The lowest σ level of charges 3 and −2 at R = 0.94, by local energies

In atomic units and in the 3D continuum, one electron has h = −∇²/2 − 3/r₁ + 2/r₂, with the two centres fixed 0.94 apart. Bound its lowest energy E.

Final and intermediate bounds are rounded outwards (lower ones down, upper ones up), with their coefficients and those of P rounded in the safe direction. Gaps come from the printed bounds.

1. One centre. Dropping 2/r₂ leaves an atom: E ≥ −3²/2 = −4.5.

2. Separation. Put ξ = (r₁ + r₂)/0.94, η = (r₂ − r₁)/0.94, x = (1 − η)/2 and ψ = (ξ + c)^σ·e^(βη − pξ)P(x), with σ = 0.94/(2p) − 1. Then hψ/ψ + 2p²/0.94² = (GP/P − f)/(2r₁r₂), where y = 1/(ξ + c),
f = σ[2pc + σ + 1 − 2(p(c² − 1) + cσ)y + (σ − 1)(c² − 1)y²] and GP = x(1 − x)(4(p² − β²)P + 4βP′ − P″) + (1 − 2x)((2β − 4.7)P − P′).
By Barta's inequality, P > 0 and GP ≥ P·max f prove that h is at least −2p²/R², with R the distance between the centres. P comes from the power series, and a polynomial is nonnegative on [0, 1] if its coefficients' running sums are.
At p = 1.18, σ = 0.94/2.36 − 1 ≈ −0.60169, and c = 1.21 gives f ≤ −1.957 − 0.217y + 0.448y² ≤ −1.957 for 0 < y ≤ 1/2.21.
With β = 1.5, P = 1 has GP + 1.957P = 0.257 − 0.0304x + 3.4304x², with running sums 0.257, 0.2266, 3.657.
So E ≥ −2·1.18²/0.94² = −6962/2209 ≥ −3.15166.
At p = 1.07, σ = 0.94/2.14 − 1 ≈ −0.56075, and c = 1.22 gives f ≤ −1.7103 − 0.1811y + 0.4275y² ≤ −1.7051 for 0 < y ≤ 1/2.22.
With β = 1.1, P = 1 − 0.8x has GP + 1.7051P = 0.0051 + 0.25552x − 0.01128x² − 0.20832x³, with running sums 0.0051, 0.26062, 0.24934, 0.04102.
So E ≥ −2·1.07²/0.94² ≥ −2.59145.
At p = 1.058, σ = 0.94/2.116 − 1 ≈ −0.55577, and c = 1.22 gives f ≤ −1.6816 − 0.1792y + 0.4223y² ≤ −1.6766 for 0 < y ≤ 1/2.22.
With β = 1.2, P = 1 − 0.624x − 0.135x² has GP + 1.6766P = 0.0006 + 0.0032576x + 0.185810456x² + 0.047835984x³ − 0.17314344x⁴, with running sums 0.0006, 0.0038576, 0.189668056, 0.23750404, 0.0643606.
So E ≥ −2·1.058²/0.94² ≥ −2.53365.
At p = 1.055, σ = 0.94/2.11 − 1 ≈ −0.55450, and c = 1.22 gives f ≤ −1.6744 − 0.1788y + 0.4210y² ≤ −1.6695 for 0 < y ≤ 1/2.22.
With β = 1.5, P = 1 − 0.031x − 0.349x² − 0.167x³ − 0.035x⁴ has GP + 1.6695P = 0.0005 + 0.0010455x + 0.0011294x² + 0.0027257x³ + 0.0715497x⁴ + 0.1206772x⁵ − 0.1591765x⁶, with running sums 0.0005, 0.0015455, 0.0026749, 0.0054006, 0.0769503, 0.1976275, 0.038451.
So E ≥ −2·1.055²/0.94² ≥ −2.51930.

3. A trial state. Take e^(−1.22ξ)Y with Y = 1 + 2.1η + 1.4η². The volume element is (ξ² − η²)dξ dη. So for charges Z₁ and Z₂ and a decay rate w in ξ, ⟨h⟩ = 2⟨w²(ξ² − 1) + (1 − η²)Y′²/Y² − R(Z₁ + Z₂)ξ − R(Z₁ − Z₂)η⟩/(R²⟨ξ² − η²⟩), with separate averages over ξ and η. The weight e^(−2.44ξ) on ξ > 1 gives ⟨ξ⟩ = 86/61 and ⟨ξ²⟩ = 8021/3721. Also
Y² = 1 + 4.2η + 7.21η² + 5.88η³ + 1.96η⁴ and (1 − η²)Y′² = 4.41 + 11.76η + 3.43η² − 11.76η³ − 7.84η⁴.
The weight Y² has mean 5693/1500 on |η| < 1, and gives ⟨η⟩ = 3864/5693, ⟨η²⟩ = 3083/5693 and ⟨(1 − η²)Y′²/Y²⟩ = 5978/5693. So
⟨h⟩ ≈ 2(1.22²·1.1556033 + 1.0500615 − 0.94·1.4098361 − 4.7·0.67872826)/(0.94²(2.1556033 − 0.54154224)), and ⟨h⟩ ≤ −2.44737.

Result: −2.51930 ≤ E ≤ −2.44737. Relative to the trial state's total binding, 2.44737, the gaps are 83.9% (one centre), 28.8% (P of degree 0), 5.9% (P of degree 1), 3.5% (P of degree 2) and 2.9% (P of degree 4). Numerical separation gives −2.50281 (uncertified), 0.01649 above the lower bound and 0.05544 below the upper. At p = 1.055, the best functions of ξ and η would have max f ≈ −1.67926 and min GP/P ≈ −1.66787 (uncertified), where the proof has −1.6695 for both.
With the centres' own energy −6/0.94, the total lies between −8.90228 and −8.83034, at least 4.33034 below the separated limit −9/2.

Second case. One electron has h = −∇²/2 − 3/r₁ + 2/r₂, with the two centres fixed 1.4 apart.

1. One centre. As in the last case.

2. Separation. Put ξ = (r₁ + r₂)/1.4, η = (r₂ − r₁)/1.4, x = (1 − η)/2 and ψ = (ξ + c)^σ·e^(βη − pξ)P(x), with σ = 1.4/(2p) − 1. Then hψ/ψ + 2p²/1.4² = (GP/P − f)/(2r₁r₂), where y = 1/(ξ + c),
f = σ[2pc + σ + 1 − 2(p(c² − 1) + cσ)y + (σ − 1)(c² − 1)y²] and GP = x(1 − x)(4(p² − β²)P + 4βP′ − P″) + (1 − 2x)((2β − 7)P − P′).
At p = 1.84, σ = 1.4/3.68 − 1 ≈ −0.61957, and c = 1.15 gives f ≤ −2.857 − 0.147y + 0.324y² ≤ −2.855 for 0 < y ≤ 1/2.15.
With β = 2.1, P = 1 has GP + 2.855P = 0.055 + 1.5024x + 4.0976x², with running sums 0.055, 1.5574, 5.655.
So E ≥ −2·1.84²/1.4² = −4232/1225 ≥ −3.45470.
At p = 1.758, σ = 1.4/3.516 − 1 ≈ −0.60182, and c = 1.151 gives f ≤ −2.6751 − 0.1464y + 0.3132y² ≤ −2.6751 for 0 < y ≤ 1/2.151.
With β = 1.8, P = 1 − 0.73x has GP + 2.6751P = 0.0051 + 0.015433x + 1.32609712x² − 0.43635312x³, with running sums 0.0051, 0.020533, 1.34663012, 0.910277.
So E ≥ −2·1.758²/1.4² ≥ −3.15364.
At p = 1.746, σ = 1.4/3.492 − 1 ≈ −0.59908, and c = 1.151 gives f ≤ −2.6480 − 0.1467y + 0.3112y² ≤ −2.648 for 0 < y ≤ 1/2.151.
With β = 1.8, P = 1 − 0.752x − 0.08x² has GP + 2.648P = 0.001168x + 0.070879872x² + 0.093291008x³ − 0.06127488x⁴, with running sums 0, 0.001168, 0.072047872, 0.16533888, 0.104064.
So E ≥ −2·1.746²/1.4² ≥ −3.11074.

3. A trial state. Take e^(−1.96ξ)Y with Y = 1 + 2.7η + 4η² + 2.5η³. The weight e^(−3.92ξ) on ξ > 1 gives ⟨ξ⟩ = 123/98 and ⟨ξ²⟩ = 7877/4802. Also
Y² = 1 + 5.4η + 15.29η² + 26.6η³ + 29.5η⁴ + 20η⁵ + 6.25η⁶ and (1 − η²)Y′² = 7.29 + 43.2η + 97.21η² + 76.8η³ − 48.25η⁴ − 120η⁵ − 56.25η⁶.
The weight Y² has mean 6767/525 on |η| < 1, and gives ⟨η⟩ = 5238/6767, ⟨η²⟩ ≈ 0.6439387 and ⟨(1 − η²)Y′²/Y²⟩ = 11554/6767. So
⟨h⟩ ≈ 2(1.96²·0.640358 + 1.707404 − 1.4·1.255102 − 7·0.7740505)/(1.4²(1.640358 − 0.6439387)), and ⟨h⟩ ≤ −3.08051.

Result: −3.11074 ≤ E ≤ −3.08051. Relative to the trial state's total binding, 3.08051, the gaps are 46.1% (one centre), 12.1% (P of degree 0), 2.4% (P of degree 1) and 0.98% (P of degree 2). Numerical separation gives −3.10086 (uncertified). At p = 1.746, the best functions of ξ and η would have max f ≈ −2.65435 and min GP/P ≈ −2.64487 (uncertified), where the proof has −2.648 for both.
With the centres' own energy −6/1.4, the total lies between −7.39646 and −7.36622, at least 2.86622 below the separated limit −9/2.

Third case. One electron has h = −∇²/2 − 3/r₁ + 2/r₂, with the two centres fixed 2 apart.

1. One centre. As in the last case.

2. Separation. Put ξ = (r₁ + r₂)/2, η = (r₂ − r₁)/2, x = (1 − η)/2 and ψ = (ξ + c)^σ·e^(βη − pξ)P(x), with σ = 2/(2p) − 1. Then hψ/ψ + 2p²/2² = (GP/P − f)/(2r₁r₂), where y = 1/(ξ + c),
f = σ[2pc + σ + 1 − 2(p(c² − 1) + cσ)y + (σ − 1)(c² − 1)y²] and GP = x(1 − x)(4(p² − β²)P + 4βP′ − P″) + (1 − 2x)((2β − 10)P − P′).
At p = 2.72, σ = 2/5.44 − 1 ≈ −0.63235, and c = 1.11 gives f ≤ −4.050 − 0.089y + 0.240y² ≤ −4.038 for 0 < y ≤ 1/2.11.
With β = 3, P = 1 has GP + 4.038P = 0.038 + 1.5936x + 6.4064x², with running sums 0.038, 1.6316, 8.038.
So E ≥ −2·2.72²/2² = −3.6992.
At p = 2.659, σ = 2/5.318 − 1 ≈ −0.62392, and c = 1.11 gives f ≤ −3.9176 − 0.0940y + 0.2352y² ≤ −3.9093 for 0 < y ≤ 1/2.11.
With β = 3.4, P = 1 + 0.709x has GP + 3.9093P = 0.0003 + 0.0044177x + 0.121232916x² + 12.732843084x³, with running sums 0.0003, 0.0047177, 0.125950616, 12.8587937.
So E ≥ −2·2.659²/2² ≥ −3.53515.
At p = 2.651, σ = 2/5.302 − 1 ≈ −0.62278, and c = 1.11 gives f ≤ −3.9001 − 0.0946y + 0.2346y² ≤ −3.8922 for 0 < y ≤ 1/2.11.
With β = 2.6, P = 1 − 0.908x + 0.059x² has GP + 3.8922P = 0.0002 + 0.0002864x + 0.210182568x² + 0.375054268x³ − 0.063201036x⁴, with running sums 0.0002, 0.0004864, 0.210668968, 0.585723236, 0.5225222.
So E ≥ −2·2.651²/2² ≥ −3.51391.

3. A trial state. Take e^(−2.9ξ)Y with Y = 1 + 2.7η + 5η² + 9η³ + 6η⁴. The weight e^(−5.8ξ) on ξ > 1 gives ⟨ξ⟩ = 34/29 and ⟨ξ²⟩ = 1181/841. Also
Y² = 1 + 5.4η + 17.29η² + 45η³ + 85.6η⁴ + 122.4η⁵ + 141η⁶ + 108η⁷ + 36η⁸ and (1 − η²)Y′² = 7.29 + 54η + 238.51η² + 615.6η³ + 963.2η⁴ + 626.4η⁵ − 633η⁶ − 1296η⁷ − 576η⁸.
The weight Y² has mean 20171/420 on |η| < 1, and gives ⟨η⟩ = 16920/20171, ⟨η²⟩ ≈ 0.7279215 and ⟨(1 − η²)Y′²/Y²⟩ = 52502/20171. So
⟨h⟩ ≈ 2(2.9²·0.404281 + 2.602846 − 2·1.172414 − 10·0.8388280)/(2²(1.404281 − 0.7279215)), and ⟨h⟩ ≤ −3.49685.

Result: −3.51391 ≤ E ≤ −3.49685. Relative to the trial state's total binding, 3.49685, the gaps are 28.7% (one centre), 5.8% (P of degree 0), 1.1% (P of degree 1) and 0.49% (P of degree 2). Numerical separation gives −3.50717 (uncertified). At p = 2.651, the best functions of ξ and η would have max f ≈ −3.89612 and min GP/P ≈ −3.88707 (uncertified), where the proof has −3.8922 for both.
With the centres' own energy −6/2, the total lies between −6.51391 and −6.49685, at least 1.99685 below the separated limit −9/2.